Error bounds on the dipole moment μ_z of the cyano radical

The cyano radical, CN, has a bond of 1.16 Å, with z pointing from C to N. Ĥ is the Coulomb Hamiltonian of 9 electrons (4 more are frozen) in 8 orbitals: 3σ² 4σ² 1π⁴ 5σ¹ of Hartree–Fock (ROHF) in cc-pVTZ, and the 3 virtual combinations closest to the STO-3G space. Its rounded integrals define a finite-basis problem, not the continuum one. Energies are in mEh, with totals counted from E(ROHF) = −92.219 Eh. The spin-averaged Fock levels are 3σ −1252 (58% on N), 4σ −625 (89% on N), 1π −515 (54% on N), 5σ −340 (93% on C), 2π 275 (54% on C) and 6σ 1069 (54% on C). Percentages are uncertified weights of orbitals on atoms and, below, of vectors in excitations i → a of the ROHF determinant (only the largest are listed).

ψ is the lowest of 616 ²A₁ states (in C₂v), and A is the dipole moment μ_z, Σqz over all charges q, about the centre of nuclear charge (in D). Operators are projected on these states. Atomic orbitals are the valence STO-3G functions, projected on the active orbitals and Löwdin-orthogonalized. Enclose ⟨A⟩ in ψ from the means E, a and standard deviations σ, Δ of Ĥ, A in trial states φ: configuration interaction with at most a given number of unpaired electrons, the seniority. A sharp floor under the second level may be used. Bounds are rounded outwards. Widths are taken from the printed bounds; other table entries, intermediate steps and diagnostics use unrounded values.

As an exception, ratios quoted in the text come from the printed numbers. Bounds on sin θ and the margin after ± are rounded up, and the worst-case cos θ down.

The one-electron matrix of A has the rounded eigenvalues −4.58, −2.53 (×2), −1.3, 1.77, 2.97 (×2), 5.42, and the frozen electrons add 0.86. Filling the unrounded ones from either end with 5 up spins and 4 down spins gives A₋ = −19.3 ≤ A ≤ A₊ = 25.9. Shell by shell, ROHF gives 0.860 (frozen electrons) − 2×0.408 (3σ) − 2×3.209 (4σ) − 4×0.100 (1π) + 4.507 (5σ) ≈ −2.27. The determinant's Δ² = 4×2.73² (1π → 2π) + 2.04² (4σ → 5σ) + 2×1.14² (4σ → 6σ) + 1.56² (5σ → 6σ) + 2×0.893² (3σ → 6σ) + … ≈ 6.39², and its σ² = 504² is 40% 1π² → 2π², 22% 3σ 1π → 2π 6σ and 8.3% 4σ 1π → 2π 6σ. The second ²A₁ level (77% 4σ → 5σ), rounded down, is β = −1. A verified Cholesky factorization of Ĥ − β plus a rank-one term proves that only ψ lies below it (this step needs the whole matrix, and is not timed below).

Write ψ = φ cos θ + χ sin θ, with χ ⊥ φ. Any admixture of levels above β adds to the spread of φ's energy, so (Temple, Eckart) tan θ ≤ σ/(β − E), which for seniority 5 is 55.20/(−1 + 140.7): at worst, sin θ = 0.3675 and cos θ = 0.9300. If B ⪰ 0 has mean b in φ, Cauchy–Schwarz gives ⟨B⟩ ≥ ⟨ψ|B|φ⟩²/b ≥ (b cos θ − Δ sin θ)²/b for a positive bracket (Weinhold). Here a = −1.70 and Δ = 4.784. For B = A + 19.3 the bracket is 17.60×0.9300 − 4.784×0.3675 = 14.61, so ⟨A⟩ ≥ −19.3 + 14.61²/17.60 ≈ −7.2. For B = 25.9 − A the bracket is 27.60×0.9300 − 4.784×0.3675 = 23.91, so ⟨A⟩ ≤ 25.9 − 23.91²/27.60 ≈ 5.2. Without Δ, the bound a ± (A₊ − A₋) sin θ = −1.70 ± 16.7 is 2.7 times as wide.

The same steps for each trial state, with the milliseconds taken to find it, give:
φ | dimension | ms | E | σ | a | Δ | sin θ ≤ | lower | upper
ROHF | 1 | <0.1 | 0.0 | 504 | −2.269 | 6.39 | no bound, as E > β | – | –
seniority 1 | 140 | 1 | −66.1 | 347 | −2.15 | 5.57 | 0.983 | A₋ | A₊
seniority 3 | 380 | 5 | −100.8 | 272 | −1.41 | 5.28 | 0.939 | A₋ | 25.2
seniority 5 | 560 | 18 | −140.7 | 55.2 | −1.70 | 4.78 | 0.368 | −7.2 | 5.2

Every interval contains the ROHF value, −2.27, so the direction of the correlation shift is not decided. The sign of ⟨A⟩ is left open. The width at seniority 5 is 21 times 0.603, the distance from ROHF's −2.269 to the uncertified true −1.666.

Diagonalization (uncertified) gives E₀ = −141.79 and ⟨A⟩ = −1.666, and locates the slack. For some of the trial states, the table compares the bound on sin θ that an exact E₀ would allow with the true value, and then shows what the error χ is made of and how much it changes ⟨A⟩:
φ | E − E₀ | Eckart's √((E − E₀)/(β − E₀)) | true sin θ | χ | cosine of χ and (A − a)φ | linear term, sin 2θ ⟨χ, Aφ⟩ | ⟨A⟩ − a
seniority 5 | 1.1 | 0.088 | 0.022 | 53% triples | 0.14 | 0.030 | 0.031

At seniority 5, the bound on sin θ is 17 times the truth: it allows for an error only 141 above E₀, while the root-mean-square excitation is 2480. For seniority 5, (A − a)φ is 83% singles and χ mainly triples, and taking the two as parallel overstates the linear term 7.1-fold.

With seniority 5's sin θ ≤ 0.368, other observables are bounded too:
observable | range | ROHF | a | Δ | lower | upper
C–N spin correlation, the scalar product of the valence spins on the two atoms | [−4.5, 0] | −1.1 | −1.53 | 1.32 | −2.76 | −0.57
electric field gradient at N, Σq(3z² − r²)/r⁵ over all other charges q, about that nucleus (in a.u.) | [−7.6, 5.8] | −0.8 | −0.7 | 2.78 | −3.4 | 2.0

Varying C–N, with new orbitals, seniority 5 gives:
C–N | β − E | σ | sin θ ≤ | range | a | Δ | lower | upper
1.00 Å | 131 | 41.1 | 0.299 | [−17.3, 23.7] | −2.0 | 4.38 | −5.8 | 2.8
1.16 Å | 140 | 55.2 | 0.368 | [−19.3, 25.9] | −1.7 | 4.78 | −7.2 | 5.2
1.40 Å | 135 | 70.4 | 0.464 | [−22.2, 29.5] | −1.4 | 5.27 | −9.9 | 9.5
1.60 Å | 109 | 72.9 | 0.555 | [−24.8, 32.7] | −1.3 | 5.54 | −13.3 | 14.1
1.90 Å | 68 | 66.1 | 0.695 | [−28.7, 38.1] | −1.1 | 5.80 | −19.7 | 23.3